Ising model on the compressed body-centred tetragonal lattice, with J₁, J₂, J₄, Y and h

The infinite compressed body-centred tetragonal lattice consists of the integer points (x, y, z) with all three coordinates even or all odd, with metric R² = 2x² + 2y² + z². Each site has a spin σ = ±1, and H = Σ J σᵢσⱼ + Σ Y σᵢσⱼσₖσₗ − Σ h σᵢ, counting each pair once, with couplings labelled by symmetry class. Y acts on every image of the tetrahedron (1,1,−1), (0,0,0), (2,0,0), (1,1,1) (4 per site).

class | R² | example | pairs per site
1 | 4 | (0,0,0) to (0,0,2) | 1
2 | 5 | (0,0,0) to (1,1,1) | 4
4 | 12 | (0,0,0) to (2,0,2) | 4

Bound the ground-state energy per site, E₀, for (J₁, J₂, J₄, Y, h) = (−5, 3, 1, 1, 28), (5, 3, 1, 1, 47) and (6, −1, 4, 2, 3).

With spatial averages M = ⟨σ⟩, C = ⟨σᵢσⱼ⟩ and U = ⟨σᵢσⱼσₖσₗ⟩, the energy per site is E = J₁C₁ + 4J₂C₂ + 4J₄C₄ + 4YU − hM. An inequality that holds in every state of a small cluster can be averaged over all the cluster's symmetry images. That makes it a linear constraint on these moments in any configuration, periodic or not. Below, a, b, c, … are the values on a cluster's sites, in order, and brackets give the classes of their pairs. Each step adds a constraint that the last optimum violates, and minimizes E again. The steps were picked from a wider search, with the final certificate known.

For (−5, 3, 1, 1, 28), E = −28M − 5C₁ + 12C₂ + 4C₄ + 4U. Term by term, E ≥ −53 at the moments (M, C₁, C₂, C₄, U) = (1, 1, −1, −1, −1).
On the pair a (0,0,0), b (1,1,1) [in class 2], L₁ = ⟨(1−a)(1−b)⟩ = 1 − 2M + C₂ ≥ 0. It was −2 at the last optimum; now linear programming gives E ≥ −29 at (1, 1, 1, −1, −1).
On (0,0,0), (2,0,2) [in class 4], L₂ = ⟨(1−a)(1−b)⟩ = 1 − 2M + C₄ ≥ 0. It was −2; now E ≥ −25 at (0, 1, −1, −1, −1).
On the triangle a (0,0,0), b (1,1,1), c (2,0,2) [ab, bc in class 2; ac in 4], ⟨(a+b+c)²⟩ = 3 + 4C₂ + 2C₄ ≥ 1, as the sum is odd, so L₃ = 1 + 2C₂ + C₄ ≥ 0. It was −2; now E ≥ −71/3 at (1/3, 1, −1/3, −1/3, −1).
On the tetrahedron a (1,1,−1), b (0,0,0), c (2,0,0), d (1,1,1), add these lines, whose means follow the arrows:
  −(b + c) → −2M
  −ad → −C₁
  abcd → U
Over 2⁴ states the least sum is −2, so L₄ = 2 − 2M − C₁ + U ≥ 0. It was −2/3; now E ≥ −21 at (1/3, 1, −1/3, −1/3, −1/3).
On a (0,0,0), b (2,0,0), c (1,−1,1), d (1,1,1), e (0,0,2) [ae in 1; ac, ad, bc, bd, ce, de in 2; ab, cd in a further class 3, with R² = 8; be in 4], ⟨(b+c+d+2e−a−1)²⟩ = 9 − 8M − 4C₁ + 8C₂ + 4C₄ ≥ 1, so L₅ = 2 − 2M − C₁ + 2C₂ + C₄ ≥ 0. It was −2/3; now E ≥ −61/3 at (1/3, 1/3, −1/3, −1/3, −1).
On the sites of L₄, add:
  ab + ac + bd + cd → 4C₂
  2abcd → 2U
Over 2⁴ states the least sum is −2, so L₆ = 1 + 2C₂ + U ≥ 0. It was −2/3; now E ≥ −99/5 at (2/5, 3/5, −1/5, −1/5, −3/5).
On a (0,0,0), b (2,0,0), c (1,−1,1), d (1,1,1), e (0,0,2), add:
  −2(a + c + d + e) − 4b → −12M
  −2ae → −2C₁
  2(bc + bd) + ac + ad + ce + de → 8C₂
  2be → 2C₄
  2ab − 2cd → 0, in class 3
  4acde → 4U
Over 2⁵ states the least sum is −8, so L₇ = 4 − 6M − C₁ + 4C₂ + C₄ + 2U ≥ 0. It was −6/5; now E ≥ −19 at (1/2, 1, 0, 0, 0).
The certificate is E + 19 = 6L₁ + (5/2)L₂ + L₄ + (3/2)L₇ + (5/2)(1 − C₁), in which no term is negative. From above, a search of periodic cells suggests σ = −1 only at (0,0,0), with periods (0,0,2), (2,2,0), (2,−2,0) (4-site cell). Per cell 0 of 4, 8 of 16 and 8 of 16 pairs are antiparallel, which matches the optimum, so E₀ = −19.
Relative to the ordering energy (a uniformly random configuration’s energy minus this one’s), 19, the gap went 179%, 53%, 32%, 25%, 11%, 7.0%, 4.2%, 0, and dropping one constraint reopens it to 32% (L₁), 13% (L₂), 11% (L₄) or 4.2% (L₇). For general couplings the multipliers are (h − 8J₄ − 8Y)/2 on L₁, (24J₄ + h − 8J₂ − 8Y)/8 on L₂, (8Y + h − 8J₂ − 8J₄)/4 on L₄, (8J₂ + 8J₄ + 8Y − h)/8 on L₇ and (8J₂ + 8J₄ − 8J₁ − 24Y − h)/8 on (1 − C₁). Varying J₄ alone, the proof holds for 1/6 ≤ J₄ ≤ 3/2.

For (5, 3, 1, 1, 47), E = −47M + 5C₁ + 12C₂ + 4C₄ + 4U. With L₁ to L₇, E ≥ −40 at (1, −1, 1, 1, −1).
On (0,0,0), (0,0,2) [in class 1], L₈ = ⟨(1−a)(1−b)⟩ = 1 − 2M + C₁ ≥ 0. It was −2; now E ≥ −132/5 at (3/5, 1/5, 1/5, 1/5, −3/5).
On the octahedron a (0,0,0), b (2,0,0), c (1,−1,1), d (1,1,1), e (0,0,2), f (2,0,2), add:
  −2(a + b + e + f) → −8M
  af + be → 2C₄
  ab + ef − 2cd → 0, in class 3
  2(acde + bcdf) → 4U
Over 2⁶ states the least sum is −6, so L₉ = 3 − 4M + C₄ + 2U ≥ 0. It was −2/5; now E ≥ −77/3 at (2/3, 1/3, 1/3, 1/3, −1/3).
The certificate is E + 77/3 = 12L₁ + (13/6)L₂ + (1/3)L₄ + (16/3)L₈ + (11/6)L₉. Take σ = −1 only where 3x + 3y + 2z ≡ 0 mod 12 (6-site cell). Per cell 2 of 6, 8 of 24 and 8 of 24 pairs are antiparallel, which matches the optimum, so E₀ = −77/3.
Relative to the ordering energy, 77/3, the gap went 56%, 2.9%, 0, and dropping one constraint reopens it to 32% (L₁), 17% (L₂), 1.3% (L₄), 40% (L₈) or 2.9% (L₉). The simpler choice of σ = −1 only where z ≡ 0 mod 3 (3-site cell) has moments (1/3, −1/3, −1/3, −1/3, −1/3), so the certificate's nonzero terms are L₄ = 4/3 and L₉ = 2/3, and it lies (1/3)·(4/3) + (11/6)·(2/3) = 5/3 above the lower bound.

For (6, −1, 4, 2, 3), E = −3M + 6C₁ − 4C₂ + 16C₄ + 8U. With L₁ to L₉, E ≥ −34 at (0, −1, 1, −1, −1).
On (0,0,0), (1,1,1), (0,0,2) [ac in 1; ab, bc in 2], (a−b+c)² ≥ 1 gives L₁₀ = 1 + C₁ − 2C₂ ≥ 0. It was −2; now E ≥ −30 at (0, −1, 0, −1, −1).
The certificate is E + 30 = (3/2)L₂ + 2L₁₀ + 4(1 + C₁) + (29/2)(1 + C₄) + 8(1 + U). Take σ = −1 only where z ≡ 0, 1 mod 4 (4-site cell). Per cell 4 of 4, 8 of 16 and 16 of 16 pairs are antiparallel, which matches the optimum, so E₀ = −30.
Relative to the ordering energy, 30, the gap went 13%, 0, and dropping one constraint reopens it to 13% (L₁₀). Dropping just L₂ costs nothing. For general couplings the multipliers are h/2 on L₂, −2J₂ on L₁₀, J₁ + 2J₂ on (1 + C₁), (8J₄ − h)/2 on (1 + C₄) and 4Y on (1 + U). Varying h alone, the proof holds for 0 ≤ h ≤ 32.

The searches whose results were kept took 1 s.